Josephson array at offset charge 1/2 on the honeycomb lattice: moment bootstrap

On the infinite honeycomb lattice, each site has a phase θ and an integer charge n = −i∂/∂θ. A site has 3 neighbours. With ν = n − 1/2 and θ_ij = θ_i − θ_j,
H = ½ Σ ν_i² − ½ Σ_⟨ij⟩ cos θ_ij.
Bound the ground-state energy per site, e.

Bounds and proved ranges are rounded outwards (lower ends down, upper ends up). Gaps come from the rounded bounds.

A first lower bound is an uncertainty relation. Let C + iS = ½ Σ_j exp i(θ − θ_j) around a site, so that C² + S² ≤ 9/4. For A = ν − i(1/2)S, A†A ≥ 0 reads ν² ≥ ½C − ¼S². A site's energy is at least ½ν² − ½C ≥ (1/8)C² − ¼C − 9/32, so e ≥ −13/32. Using instead ν² ≥ 1/4 and C ≤ 3/2 gives −5/8.

Trial states give the upper bounds −0.1970 from a mean-field product with ⟨n⟩ = 0.50 and |⟨exp iθ⟩| = 0.74; −0.2089 from a product of clusters of 4 sites.

The bootstrap works with the moments of a large periodic lattice's ground state, which stays a ground state when averaged over the space group, complex conjugation, the global phase and (θ, ν) → (−θ, −ν). Let 1 be a neighbour of site 0, with a prime for another such neighbour, and average over the choices. Products are Weyl-ordered. Then
e = ½⟨ν²⟩ − ¾⟨cos(θ₀ − θ₁)⟩.
Minimizing this under constraints that the ground state obeys gives a lower bound. For any operators O, the matrix ⟨O†O′⟩ is positive (positivity), and ⟨[H, O]⟩ = 0 (stationarity). As no O can lower the energy, the matrix G(O, O′) = ½⟨O†[H, O′] + O′†[H, O]⟩ is positive too (stability). For example,
⟨[H, ν₀ exp i(θ₀ − θ₁)]⟩ = −1/4 − ½⟨cos(θ₁ − θ₁′)⟩ − ⟨ν₀ν₁ cos(θ₀ − θ₁)⟩ + ⟨ν₀² cos(θ₀ − θ₁)⟩ + ¼⟨cos(2θ₀ − 2θ₁)⟩ + ½⟨cos(2θ₀ − θ₁ − θ₁′)⟩ = 0
G(ν, ν) = ¾⟨cos(θ₀ − θ₁)⟩
G(exp(iθ), exp(iθ)) = 1/2
G(ν exp(iθ), ν exp(iθ)) = 1/8 + (3/2)⟨ν²⟩ + ¾⟨cos(θ₀ − θ₁)⟩
G(exp(iθ), ν exp(iθ)) = 1/4 + ⟨ν²⟩

The first rung is positivity for the operators 1, ν₀, and ν_j and exp ±iθ_0j for the 3 neighbours j of site 0. Later rungs add stationarity and stability, which grow with the moments in use, and these groups of operators (not counting any that the first rung has):
phases (19 operators): exp iθ within three steps
far (51 operators): ν and exp iθ_ij on bonds with an end within two steps
two-step (18 operators): exp iθ_ik for two-step paths ijk that contain site 0
doubles (36 operators): exp 2iθ_ij on bonds with an end within one step, and exp ±i(θ_ji + θ_jk) for paths ijk that contain site 0
kicks (56 operators): exp iθ_i times 1, ν_i, ν_j or exp iθ_ij on the same bonds
currents (36 operators): ν_i exp ±iθ_ij there
integers: ⟨O†N(N − 1)O′⟩ is positive for phase factors O, as N = n₀ or n₀ + n_j is a whole number
Each dual certificate is checked in interval arithmetic. Its residual is controlled by a priori bounds from ⟨ν²⟩ ≤ 1.8, which holds because e is at most the energy of n = 0.

Each row keeps the earlier constraints. Where there was a choice, the first column shows the gap that each candidate would leave, and the best was taken. Gaps to −0.2089 are relative to the best trial state's gain over the state n = 0, which is 1/8 + 0.2089 = 0.3339.
gap if added | added | moments | largest matrix | e ≥ | gap | seconds (other candidates excluded)
– | first rung | 7 | 11 | −0.3504 | 42% | 0.02
phases 42%, far 36%, two-step 34%, doubles 27%, kicks 20%, currents 22%, integers 42%, stationarity 42%, stability 42% | kicks | 76 | 56 | −0.2763 | 20% | 0.06
phases 20%, far 19%, two-step 20%, doubles 20%, currents 20%, integers 20%, stationarity 20%, stability 20% | far | 111 | 62 | −0.2739 | 19% | 0.1
phases 19%, two-step 19%, doubles 19%, currents 18%, integers 19%, stationarity 19%, stability 19% | currents | 164 | 98 | −0.2692 | 18% | 0.2
phases 18%, two-step 17%, doubles 15%, integers 16%, stationarity 16%, stability 15% | stability | 488 | 98 | −0.2585 | 15% | 0.9
phases 15%, two-step 14%, doubles 13%, integers 14%, stationarity 14% | doubles | 900 | 134 | −0.2529 | 13% | 3
phases 13%, two-step 13%, integers 12%, stationarity 13% | integers | 976 | 134 | −0.2506 | 12% | 4
phases 12%, two-step 12%, stationarity 12% | two-step | 1242 | 152 | −0.2494 | 12% | 7
phases 12%, stationarity 12% | stationarity | 1242 | 152 | −0.2485 | 12% | 7
– | phases | 1292 | 152 | −0.2485 | 12% | 7
The last rung has 80 stationarity equations. Its gap is 14% without currents, 13% without far, 13% without doubles, 13% without stability and still 12% without any one of two-step, integers, stationarity, kicks or phases.

Some optimal moments of the first and last rungs follow. They are uncertified, and quantities at an optimum use their unrounded values. Extremizing a moment on the last rung, with the energy held below the best trial state's, proves a range for it. A dash marks a first-rung moment that isn't in e, or a range that wasn't calculated.
moment | first rung | last rung | proved range
⟨ν²⟩ | 0.28 | 0.43 | 0.35 to 0.54
⟨cos(θ₀ − θ₁)⟩ | 0.65 | 0.62 | 0.51 to 0.66
⟨ν₀ν₁⟩ | – | −0.09 | −0.15 to −0.004
⟨cos(2θ₀ − 2θ₁)⟩ | – | 0.146 | –
At the last optimum, G(exp(iθ), ν exp(iθ))² ≤ G(exp(iθ), exp(iθ)) G(ν exp(iθ), ν exp(iθ)) reads 0.676² ≤ 0.500 × 1.23. In all, −0.2485 ≤ e ≤ −0.2089. Fitted to the last rung's moments, the operator A ≈ ν₀ − 0.46i Σ_j sin θ_0j + 0.073i Σ_j sin 2θ_0j has ⟨A†A⟩ = 0.030 before rounding, against 0.43 for its first term alone, so its square is a nearly tight constraint.

With kicks, far, currents, stability and doubles added, at other Josephson couplings:
factor | e ≥ | trial state's e | ⟨ν²⟩
1/4 | −0.014 | 0.066 | 0.009 to 0.32
1/2 | −0.066 | −0.013 | 0.02 to 0.41
2 | −0.756 | −0.715 | 0.51 to 0.78
4 | −1.915 | −1.839 | 0.85 to 1.11